Sums of squares for the gap of a 4-state chain with a matrix-product ground state

On an infinite chain with the states |0⟩, |1⟩, |2⟩, |3⟩, Ω has amplitudes ⋯A(s₁)A(s₂)⋯, where
A(0) = [[1,2], [0,1]]
A(1) = [[2,1], [0,0]]
A(2) = [[0,0], [1,1]]
A(3) = [[1,1], [1,1]]
In H = Σhᵢ, each h projects 2 adjacent sites on the kernel of their density matrix in Ω. Bound the bulk gap Δ.

All bounds are rounded outwards (lower ones down, upper ones up). The percentage width comes from the printed bounds, as does the percentage after “at least”, which is rounded down.

The entries of A(s₁)A(s₂) give the 2-site states that occur in Ω:
(1,1): |00⟩ + 2|01⟩ + 2|02⟩ + 3|03⟩ + 2|10⟩ + 4|11⟩ + |12⟩ + 3|13⟩ + |30⟩ + 2|31⟩ + |32⟩ + 2|33⟩
(1,2): 4|00⟩ + |01⟩ + 2|02⟩ + 3|03⟩ + 5|10⟩ + 2|11⟩ + |12⟩ + 3|13⟩ + 3|30⟩ + |31⟩ + |32⟩ + 2|33⟩
(2,1): |02⟩ + |03⟩ + |20⟩ + 2|21⟩ + |22⟩ + 2|23⟩ + |30⟩ + 2|31⟩ + |32⟩ + 2|33⟩
(2,2): |00⟩ + |02⟩ + |03⟩ + 3|20⟩ + |21⟩ + |22⟩ + 2|23⟩ + 3|30⟩ + |31⟩ + |32⟩ + 2|33⟩
They span 4 of 16 dimensions. Products of length 1 span all 2×2 matrices and 2 sites have exactly 4 zero-energy states. So on any longer stretch those differ only by their end indices, and Ω is the infinite chain's only one. The range of h is the orthogonal complement, spanned by these vectors:
|01⟩ + |21⟩ − |31⟩
|02⟩ − |03⟩ + |12⟩
|02⟩ − |12⟩ − |32⟩
|02⟩ + |22⟩ − |33⟩
|03⟩ − |13⟩ − |22⟩
|12⟩ + |22⟩ − |32⟩
|01⟩ − |11⟩ − |21⟩ + |31⟩
|02⟩ − |13⟩ − |23⟩ + |32⟩
|00⟩ − |10⟩ + |12⟩ + |21⟩ − |23⟩
|00⟩ + |20⟩ − |30⟩ + |31⟩ − |33⟩
|00⟩ − |10⟩ − |20⟩ − |21⟩ + |23⟩ + |32⟩
|03⟩ − |11⟩ + |13⟩ + |20⟩ − |30⟩ − |32⟩

The transfer map E(X) = ΣA(s)XA(s)ᵀ is [[6,5,5,6], [1,2,1,3], [1,1,2,3], [2,2,2,3]] on X₁₁,X₁₂,X₂₁,X₂₂. From x(x − 1)²(x − 11) = 0 its top eigenvalue is λ = 11, with left eigenvector L = [[2,2], [2,3]] and right R = [[26,7], [7,10]]. The next in modulus is 1, so the correlation length is 0.417.

One site has density matrix [[326,262,185,353], [262,284,166,332], [185,166,150,250], [353,332,250,450]]/1210. A single mode Σₓe^(ikx)(Oₓ − ⟨O⟩)Ω is orthogonal to Ω, so Δ is at most its energy f/S, where f and S are the Fourier sums over all x of ⟨O₀†HOₓ⟩ and of the connected Cₓ = ⟨O₀†Oₓ⟩. Cₓ and S come from unrounded values. The 9 best distinct bounds from the |s⟩⟨t|, with k the best multiple of π/2 or π/3 for each O:
O | ⟨O⟩ | C₀, C₁, C₂ | f | k | S | Δ ≤
|0⟩⟨0| | 163/605 | 0.197, −0.0198, −0.00127 | 0.2134 − 0.06466 cos k | 0 | 0.1544 | 0.964
|0⟩⟨1| | 131/605 | 0.188, −0.0111, −0.00248 | 0.207 − 0.0616 cos k | 0 | 0.160 | 0.909
|0⟩⟨2| | 37/242 | 0.101, 0.0208, 0.00190 | 0.1059 + 0.02156 cos k | 0 | 0.1464 | 0.871
|0⟩⟨3| | 0.292 | 0.287, 0.0222, 0.00135 | 0.2887 − 0.01609 cos k | 0 | 0.3341 | 0.816
|1⟩⟨0| | 131/605 | 0.223, −0.0111, −0.00248 | 0.270 − 0.0416 cos k | π/3 | 0.214 | 1.17
|1⟩⟨1| | 142/605 | 0.180, 0.0303, 0.00310 | 0.1953 + 0.02816 cos k | 0 | 0.2470 | 0.905
|1⟩⟨2| | 83/605 | 0.105, −0.00635, −0.000680 | 0.128 − 0.0260 cos k | 0 | 0.0910 | 1.13
|1⟩⟨3| | 166/605 | 0.297, −0.000454, −0.000454 | 0.340 − 0.0427 cos k | 0 | 0.295 | 1.01
|2⟩⟨0| | 37/242 | 0.246, 0.0208, 0.00190 | 0.374 + 0.0217 cos k | 0 | 0.292 | 1.36
Optimizing a plane wave of one tensor B that replaces the A's on 1, 2, 3, 4 sites (12, 48, 192, 768 parameters, 5 s) gives Δ ≤ 0.74152, 0.741355, 0.741353, 0.741353 at k = 0.

A short certificate, checked exactly, is M = {h₁,h₂} + 0.19h₁ + 0.18h₂ ≥ 0, with h² = h. The anticommutators have total weight 1 at distance 1, as in H², and farther terms commute and have products ≥ 0. So the translates of M add up to at most H² − 0.63H, and Δ ≥ 0.63.

Lower bounds. Let εₘ be the least nonzero level of m consecutive terms with open ends. Terms more than 1 apart commute, so their products are ≥ 0, and ‖h‖ ≤ 1. Squaring the block and adding its translates, as Knabe did, then gives Δ ≥ (mεₘ − 1)/(m − 1). Gosset and Mozgunov's weights j(m + 1 − j) on the terms give (25/18)(ε₃ − 3/10) at m = 3. More flexibly, a semidefinite program makes Σᵢⱼhᵢhⱼ/(m − |i − j|) − γΣhᵢ/m + Y⊗1 − 1⊗Y ≥ 0 on the block, where Y acts on the excited states of m − 1 terms, within each class of strings that they connect. Over all translates Y cancels and only distant products are missing, so H² ≥ γH and Δ ≥ γ.
m | largest matrix | εₘ ≥ | Knabe | Gosset–Mozgunov | unknowns in Y | γ | seconds
2 | 64 | 0.8151 | 0.6302 | 0.6302 | 78 | 0.7374 | 0.09
3 | 256 | 0.7861 | 0.679 | 0.675 | 1830 | 0.741288 | 4

What mattered at m = 3. Each version of that inequality is limited by a worst block state (uncertified), whose products at distance 0, 1, … add up to about the best γ, in units of its energy. With Y = 0 it has 23, 50, 27% of its energy on successive terms, whereas Y forces equal shares.
version | products by distance | γ
Y = 0 | 1.000, −0.321, 0.0002 | 0.679
no products beyond distance 1 | 1.000, −0.261 | 0.7388
full | 1.000, −0.259, 0.0003 | 0.741288

So 0.741288 ≤ Δ ≤ 0.741353, a width of 0.0088% of the upper bound. The level ε₃ exceeds Δ by at least 6.0%. A ring of 7 sites has gap 0.741352 (uncertified).